Spin conditions in density-matrix bounds: BeCH with Be–C–H at 105°, (3e, 4o)

The model geometry is linear, with these bond lengths in Å: Be–C 1.49; C–H 1.09. From there the angle Be–C–H is set to 105°. H is the Coulomb Hamiltonian of 3 electrons in the 4 natural orbitals of a ²A″ CASSCF/cc-pVDZ solution, with 4 inner orbitals (4 a′) kept full. This finite model is defined by its integrals in double precision, and its lower bounds say nothing about the continuum.

Orbitals (Cs labels; main atomic weights):
1 (a′): mixed; C 2p 43%, Be 2s 32%
2 (a″): C 2pπ
3 (a′): σ*(Be–C); C 2p 45%, Be 2s 36%
4 (a″): Be 2pπ

The determinant Φ with occupations |2100⟩ and unpaired spins up lies at −52.8374 hartree. E is H's lowest doublet eigenvalue, in millihartree (mEh) from there, and −E will be called the correlation energy. How much does each way of imposing the spin tighten the lower bound, and can the bounds order the doublet and the quartet of this H?

Energy bounds are rounded outwards (lower ones down, upper ones up). The gaps and percentages that follow come from the printed numbers, and are rounded up where marked ≤.

⟨H⟩ is linear in the one- and two-electron density matrices (the moments), so its minimum under conditions that every state obeys is a lower bound, here certified in interval arithmetic. The minimizing moments are called the optimum. With annihilators a, occupations n = a†a and their total N, ⟨B†B⟩ ≥ 0 for any linear combination B of monomials aa (D), a†a† (Q) or a†a (G). For aaa (T1) or a†aa (T2), the three-electron terms cancel in ⟨B†B + BB†⟩ ≥ 0. T2′ is ⟨B†B + CC†⟩ ≥ 0, where C is of type a†aa and B adds single annihilators to it.

Full CI (10 ²A″ functions) gives a state Ψ with the leading weights |2100⟩ 0.697, |0120⟩ 0.198, |1110⟩ 0.093, |1011⟩ 0.0085, |0102⟩ 0.0016, |2001⟩ 0.0012 and occupations 1.498, 0.990, 0.499, 0.014. Ψ proves E ≤ −93.196 and is numerically exact, so a lower bound's gap to that is its own slack. The lowest quartet (⁴A″, led by |1110⟩ 1.00) is at most −82.512.

With only ⟨X(N − 3)⟩ = 0, for X = 1 or a†a, every spin is admitted. ⟨X(S_z − 1/2)⟩ = 0 admits every S ≥ 1/2. ⟨S²⟩ = 3/4 can also be put on spin-averaged moments. One can also fix ⟨S²⟩ together with any S_z of the doublet. In the top component, S_z = 1/2, which is Ψ's and has 2 ↑ and 1 ↓ electrons, ⟨S₋S₊⟩ = 3/4 − 1/2×3/2 = 0, so ⟨XS₊⟩ = 0 as well.

Lower bounds on E, with gaps over the correlation energy:
imposed | moments | DQG | DQG+T1 | DQG+T1+T2′ | seconds | ⟨S²⟩ at DQG
no spin | 50 | −96.99 (4.1%) | −94.462 (1.4%) | −93.313 (0.13%) | 0.04/0.05/0.1 | 1.10
S², averaged | 50 | −96.04 (3.1%) | −94.458 (1.4%) | −93.312 (0.12%) | 0.04/0.05/0.1 | 0.75
S_z = 1/2 alone | 110 | −93.555 (0.39%) | −93.197 (≤ 0.0011%) | −93.197 (≤ 0.0011%) | 0.06/0.08/0.2 | 0.77
S², S_z = 1/2, S₊ | 110 | −93.435 (0.26%) | −93.197 (≤ 0.0011%) | −93.197 (≤ 0.0011%) | 0.07/0.08/0.2 | 0.75

The top component closes 92% of the averaged DQG gap.

With S_z = 1/2 alone, the DQG optimum breaks ⟨XS₊⟩ = 0 for X = a†₃↓a₃↑.
term of XS₊ | Ψ | that optimum
a†₁↑a†₃↓a₃↑a₁↓ | 0.013 | 0.015
a†₂↑a†₃↓a₃↑a₂↓ | −0.033 | −0.029
n₃↓ − n₃↑n₃↓ | 0.023 | 0.026
a†₃↓a†₄↑a₄↓a₃↑ | −0.003 | −0.003
sum | 0.000 | 0.009

Even in the top component, the DQG optimum violates T1, for example on orbitals 1 [mixed], 3 [σ*(Be–C)] and 4 [Be 2pπ]. Take B₁ = a₄↓a₄↑a₃↑ and B₂ = a₃↑a₁↓a₁↑ (braces are anticommutators).
rounded mean of | Ψ | DQG
{B₁†, B₁} = n₃↑n₄↑n₄↓ + (1−n₃↑)(1−n₄↑)(1−n₄↓) = 1 − n₃↑ − n₄↑ − n₄↓ + n₃↑n₄↑ + n₃↑n₄↓ + n₄↑n₄↓ | 0.7149 | 0.7182
{B₂†, B₂} = n₁↑n₁↓n₃↑ + (1−n₁↑)(1−n₁↓)(1−n₃↑) | 0.0017 | 0.0010
{B₁†, B₂} = [n₃↑ + (1−n₃↑)]a†₄↑a†₄↓a₁↓a₁↑ = a†₄↑a†₄↓a₁↓a₁↑ | −0.0330 | −0.0337
In the last column the cross term's size exceeds the Cauchy–Schwarz limit √(0.7182×0.0010) = 0.0268. For B = B₁ + 16B₂, ⟨B†B + BB†⟩ = 0.7182 + 256×0.0010 − 32×0.0337 = −0.1042, against 0.0941 in Ψ. Alone, this 2×2 block gives E ≥ −93.418, closing 7.1% of the gap.

With averaged moments, the DQG optimum violates T1, for example on orbitals 1 [mixed], 2 [C 2pπ] and 3 [σ*(Be–C)]. Take B₁ = a₃↑a₂↓a₂↑ and B₂ = a₃↑a₁↓a₁↑.
rounded mean of | averaged Ψ | DQG
{B₁†, B₁} = n₂↑n₂↓n₃↑ + (1−n₂↑)(1−n₂↓)(1−n₃↑) = 1 − n₂↑ − n₂↓ − n₃↑ + n₂↑n₂↓ + n₂↑n₃↑ + n₂↓n₃↑ | 0.005 | 0.007
{B₂†, B₂} = n₁↑n₁↓n₃↑ + (1−n₁↑)(1−n₁↓)(1−n₃↑) | 0.002 | −0.002
{B₁†, B₂} = [n₃↑ + (1−n₃↑)]a†₂↑a†₂↓a₁↓a₁↑ = a†₂↑a†₂↓a₁↓a₁↑ | 0.000 | −0.012
The last column's −0.002 for B₂ is already impossible, and the cross term makes it worse. For B = B₁ + B₂, ⟨B†B + BB†⟩ = 0.007 − 0.002 − 2×0.012 = −0.019, against 0.007 in the averaged Ψ.

The quartet is bounded with averaged moments and ⟨S²⟩ = 15/4. With the top component's bounds and the two trial energies, that encloses its height above the doublet.
conditions | quartet ≥ | at least | at most
DQG | −82.513 | −82.513 − (−93.196) = 10.683 | −82.512 − (−93.435) = 10.923
DQG+T1 | −82.513 | −82.513 − (−93.196) = 10.683 | −82.512 − (−93.197) = 10.685
DQG+T1+T2′ | −82.513 | −82.513 − (−93.196) = 10.683 | −82.512 − (−93.197) = 10.685
DQG proves that the doublet is the lower of the two in these orbitals, and the last rung pins the splitting to a width of 0.002, or 0.019% of the trial energies' difference.